Ranking 5 shapes of H₅⁴⁺

Shape I: Sites 1–5 are fixed at (0,1,0), (1,0,0), (1,1,1), (2,2,1) and (3,3,1), in units of 1.8/√2.
Shape II: Sites 1–5 are fixed at (0,0,2), (1,1,1), (1,1,3), (2,2,0) and (2,2,4), in units of 1.8/√3.
Shape III: Sites 1–5 are fixed at (0,1,1), (1,0,1), (1,1,0), (1,1,1) and (1,1,2), in units of 1.8.
Shape IV: Sites 1–5 are fixed at (0,0,0), (0,0,2), (0,2,2), (1,1,1) and (2,2,2), in units of 1.8/√3.
Shape V: Sites 1–5 are fixed at (0,1,1), (1,1,0), (1,1,2), (2,0,0) and (2,2,2), in units of 1.8/√2.
Each site holds a proton. An electron in ℝ³ has H = −½Δ − Σ Zᵢ/rᵢ in atomic units, Zᵢ being the 5 charges and rᵢ its distances to them. How do I, II, III, IV and V rank by the ground energy E, and by E + U with the nuclear repulsion U?

Bounds are rounded outwards (lower ones down, upper ones up). Differences and the percentage come from the printed bounds.

First, each one's point group, its repulsion, and the upper bound from an atomic orbital exp(−Zᵢrᵢ) on the best site:
I (Cs): U = 5/1.8 + 2/√9.72 + 1/3.6 + 2/√22.68 is in [4.117016, 4.117017]. Site 3 feels the potential 3/1.8 + 1/3.6 ≈ 1.94, and gives E ≤ −2.31.
II (C₂v): U = 4/1.8 + 1/√4.32 + 2/√11.88 + 2/3.6 + 1/√17.28 is in [4.079724, 4.079725]. Site 2 feels the potential 2/1.8 + 1/2.08 + 1/3.45 ≈ 1.88, and gives E ≤ −2.27.
III (C₂v): U = 4/1.8 + 5/√6.48 + 1/3.6 is in [4.464185, 4.464186]. Site 4 feels the potential 4/1.8 ≈ 2.22, and gives E ≤ −2.55.
IV (C₂): U = 4/1.8 + 3/√4.32 + 2/√8.64 + 1/3.6 is in [4.623789, 4.623790]. Site 4 is as in III.
V (C₂): U = 4/1.8 + 1/√6.48 + 4/√9.72 + 1/3.6 is in [4.175837, 4.175838]. Site 2 feels the potential 2/1.8 + 1/2.55 + 1/3.12 ≈ 1.82, and gives E ≤ −2.22.

By Lieb's monotonicity theorem, E can't fall if none of the 10 distances shrinks. No matching of equal nuclei does that for any two of I, II, III, IV and V.

Write E = −k²/2. Relative to −½Δ + k²/2, each k/rᵢ has the eigenvalue 1/n on the nth shell of Sturmians (hydrogen orbitals with exponent k) about its site. Raising these to 1/(N+1) past shell N can only strengthen the attraction, and dropping them only weaken it, so finite matrices enclose E (Birman–Schwinger). The table has these enclosures, and how many of the 10 pairs they order.
N | I | II | III | IV | V | by E | by E+U | time
2 | [−3.08, −1.75] | [−3.04, −1.70] | [−3.10, −1.90] | [−3.14, −1.97] | [−3.03, −1.73] | 0 | 0 | 0.1 s
4 | [−2.61, −2.33] | [−2.58, −2.36] | [−2.776, −2.685] | [−2.829, −2.729] | [−2.59, −2.42] | 6 | 4 | 0.1 s
6 | [−2.551, −2.483] | [−2.541, −2.500] | [−2.758, −2.734] | [−2.810, −2.787] | [−2.558, −2.524] | 7 | 8 | 0.3 s
8 | [−2.541, −2.519] | [−2.534, −2.516] | [−2.753, −2.741] | [−2.805, −2.793] | [−2.551, −2.536] | 8 | 10 | 0.6 s
11 | [−2.5368, −2.5290] | [−2.5297, −2.5226] | [−2.7499, −2.7453] | [−2.8026, −2.7979] | [−2.5479, −2.5419] | 9 | 10 | 4.1 s

N = 11 leaves open I/II in E. The ground state is invariant under its point group, and the same shells give a floor ρ under the second invariant level. So an invariant Gaussian trial function with variance σ² has Temple's E ≥ ⟨H⟩ − σ²/(ρ − ⟨H⟩).
I: 359 functions (12 s) give E ≤ ⟨H⟩ ≤ −2.5339276 and σ² ≤ 3.14×10⁻⁵; with ρ = −2.12, E(I) ≥ −2.5339276 − 3.14×10⁻⁵/0.4139276 ≥ −2.534004.
II: 224 functions (9.2 s) give E ≤ ⟨H⟩ ≤ −2.5270953 and σ² ≤ 5.08×10⁻⁵; with ρ = −1.9, E(II) ≥ −2.5270953 − 5.08×10⁻⁵/0.6270953 ≥ −2.527177.

With the best bounds above, the differences in E are III − IV in [0.0480, 0.0573], V − III in [0.197, 0.208], I − V in [0.0078, 0.0140] and II − I in [0.00675, 0.00691]. So IV < III < V < I < II. The widest enclosure is 2.2% of the least difference between IV and II, 0.270723. The single orbitals wrongly put I below V and II below V. The differences in E + U are I − II in [0.03038, 0.03055], V − I in [0.0448, 0.0510], III − V in [0.080, 0.091] and IV − III in [0.1023, 0.1117]. So II < I < V < III < IV.